The second [3,1]G° level of four electrons on a many-valley donor of charge 10, by projecting the repulsion

In an isotropic effective-mass model, four electrons with spin and valley labels are bound to a fixed charge Z = 10. In the continuum and in effective hartree, H = Σᵢ(pᵢ²/2 − 10/rᵢ) + Σᵢ<ⱼ 1/rᵢⱼ. The sector [3,1]G° has an orbital function of Young symmetry [3,1] (three electrons can share an orbital, but not four), L = 4 and odd parity, with multiplets at E₁ ≤ E₂ ≤ …. Enclose E₂.

Bounds and ranges are rounded outwards (lower ends down, upper ends up), with the blocks' levels rounded down. The shares kept and each step's gap come from the printed numbers.

Without repulsion the orbitals lie at −50/n², and [3,1]G° begins with 1s²2p5g (two levels) at −114.5; 1s²2p6g (two levels) at −113.889. So E₂ ≥ −114.5. As Z → ∞ the second level becomes 1s²2p5g. The hydrogenic Slater integrals of 1s²2p5g, in units of Z, are F⁰ = 5/8 for 1s²; F⁰ = 59/243, G¹ = 112/2187 for 1s2p; F⁰ = 0.04000, G⁴ = 325/3265173504 for 1s5g; F⁰ = 0.03999, F² = 0.002634, G³ = 1.267×10⁻⁴, G⁵ = 8.897×10⁻⁵ for 2p5g.

For a projector P on pair functions, Cauchy–Schwarz gives 1/r₁₂ ≥ P(P r₁₂ P)⁻¹P (Bazley). With a single function this replaces ⟨1/r₁₂⟩ by 1/⟨r₁₂⟩. At Z = 10 the six pairs of 1s²2p5g [3,1]G° are:
pair | number | ⟨1/r₁₂⟩ | ⟨r₁₂⟩ | share kept
1s² [2]S | 1 | F⁰ = 6.250 | 0.2188 | 73%
1s2p [1,1]P° | 0.000000006 | F⁰ − G¹/3 = 2.257 | 0.5381 | 82%
1s2p [2]P° | 2.0000 | F⁰ + G¹/3 = 2.599 | 0.5108 | 75%
1s5g [1,1]G | 1.3333 | F⁰ − G⁴/9 = 0.4000 | 2.754 | 91%
1s5g [2]G | 0.6667 | F⁰ + G⁴/9 = 0.4000 | 2.754 | 91%
2p5g [1,1]G° | 0.6667 | F⁰ − F²/5 + G³/21 − G⁵/33 = 0.3947 | 2.798 | 91%
2p5g [2]G° | 0.3333 | F⁰ − F²/5 − G³/21 + G⁵/33 = 0.3946 | 2.798 | 91%
Summed over pairs, that keeps 9.57 of a repulsion of 12.6.

Let P cover all pairs from 1s, 2p, 5g, so that an electron outside this set feels no repulsion. Lower all omitted orbitals of each l to the first of them, written for instance ≥6g (Fox). This comparison Hamiltonian splits into blocks. The inner block, with all four in the set, has 22 states, starting at −105.062 and −104.914. The others have infinitely degenerate levels. Here are the lowest few, one for each symmetry of the core, which is named by its largest component:
1s²2p [2,1]P° + ≥6g: −104.146 − 50/36 ≥ −105.535
1s²2p [3]P° + ≥6g: −103.997 − 50/36 ≥ −105.386
1s² [2]S + ≥3d, ≥4f: −95.412 − 50/9 − 50/16 ≥ −104.093
1s²5g [2,1]G + ≥3p: −96.686 − 50/9 ≥ −102.242
The first undercuts −104.914, so E₂ ≥ −105.535.

Next we add hydrogenic shells or compact orbitals r^(l+j) exp(−20r), j = 0, 1, …, whose one-electron levels are also replaced by lower bounds. Compact (1,1) means one s and one p in all. At each step E₂ lies above the lesser of the two block columns, and below full CI in the same orbitals, all verified in interval arithmetic. Gaps are relative to 11.754, the best CI energy's rise above −114.5, and times leave out the integrals and the other moves.
step | added | states | inner block's second level | lowest other block | CI | gap | seconds | other moves tried, and their gaps
1 | 1s, 2p, 5g | 22 | −104.914 | [2,1]P° + ≥6g at −105.535 | −101.860 | 31% | 0.3 | –
2 | compact (1,1) | 84 | −103.780 | [2,1]P° + ≥6g at −104.412 | −101.972 | 21% | 0.08 | 6g–7g: 23%
3 | 6g–7g | 936 | −103.848 | [2,1]P° + ≥8g at −103.805 | −102.334 | 13% | 0.3 | compact (2,2,1): 16%
4 | compact (2,2,1) | 2868 | −103.417 | [2,1]P° + ≥8g at −103.408 | −102.462 | 8.1% | 1 | 3p, 8g: 9.7%
5 | 3p, 8g | 7424 | −103.291 | [2,1]P° + ≥9g at −103.146 | −102.666 | 5.3% | 3.3 | compact (3,3,2,1): 5.7%
6 | compact (3,3,2,1) | 23286 | −103.093 | [2,1]P° + ≥9g at −102.978 | −102.717 | 3.2% | 9.2 | 4p, 9g: 4.8%
7 | compact (5,4,3,2) | 58886 | −102.995 | [2,1]P° + ≥9g at −102.893 | −102.746 | 2.1% | 18 | 4p, 9g: 2.8%
Step 3 moves the limiting block's ≥6g to ≥8g, worth 50(1/36 − 1/64) = 0.608, and the bound, now set by the inner block, gains 0.564. Thus −102.995 ≤ E₂ ≤ −102.746, from step 7.

These diagnostics are uncertified, and use unrounded values. The last CI state's repulsion of 10.5 comes mainly from the pair symmetries below. The fourth column is the share that the projection misses in each step's own CI state, or a dash if that has no such pairs. The last is how far the second inner level, whichever state that then is, falls if this symmetry's repulsion is dropped.
symmetry | pairs | repulsion | missed at steps 1–7 | fall
[2]S | 1.00 | 5.92 | 27%, 6.5%, 6.5%, 3.2%, 3.2%, 2.3%, 1.8% | 5.99
[1,1]P° | 1.50 | 2.90 | –, –, 12%, 5.7%, 3.4%, 1.5%, 0.66% | 2.97
[2]P° | 0.50 | 1.08 | 25%, 15%, 15%, 7.0%, 4.6%, 2.2%, 1.4% | 4.20
[2]G | 1.83 | 0.356 | 9.2%, 9.2%, 0.40%, 0.40%, 0.23%, 0.23%, 0.23% | 0.400
[2]G° | 0.67 | 0.128 | 9.4%, 9.4%, 0.82%, 0.83%, 0.79%, 0.79%, 0.78% | 0.134
[1,1]G° | 0.33 | 0.0641 | 9.4%, 9.4%, 0.83%, 0.84%, 0.81%, 0.80%, 0.79% | 0.131
In all 0.14 is missed, 74% of it in [2]S pairs, against a last gap of 0.249. Traces aside, the CI state (in brackets, the inner block's) has 2.000 (2.000) s, 1.000 (1.000) p and 1.000 (1.000) g electrons, and in unscreened orbitals it includes 29% (26%) 1s²2p6g, 13% (67%) 1s²2p5g and 1.2% (1.3%) 1s²3p6g.

A core with L = 0 and even parity can't couple with a free electron to G°. The [3,1]G° continuum starts at the lowest [2,1]P° level of three electrons, which a separate calculation puts in [−102.11, −102.10]. So E₂ is bound by 0.63 to 0.90. Step 7's other eigenvalues put E₁ in [−103.261, −103.047]. With the inner block's next level in place of its second, the best step gives only E₃ ≥ −102.959, which proves no gap above E₂.

Beyond first order, Δ = E₂ + (229/200)Z² − 1.26421Z lies in [−1.138, −0.888]. Projection and CI at other charges give:
Z = 6 (1s, 2p, 3d, 5g–9g + 14 compact): E₂ in [−34.785, −34.426], Δ in [−1.151, −0.791]
Z = 18 (1s, 2p–3p, 5g–7g + 14 compact): E₂ in [−349.568, −349.084], Δ in [−1.344, −0.859]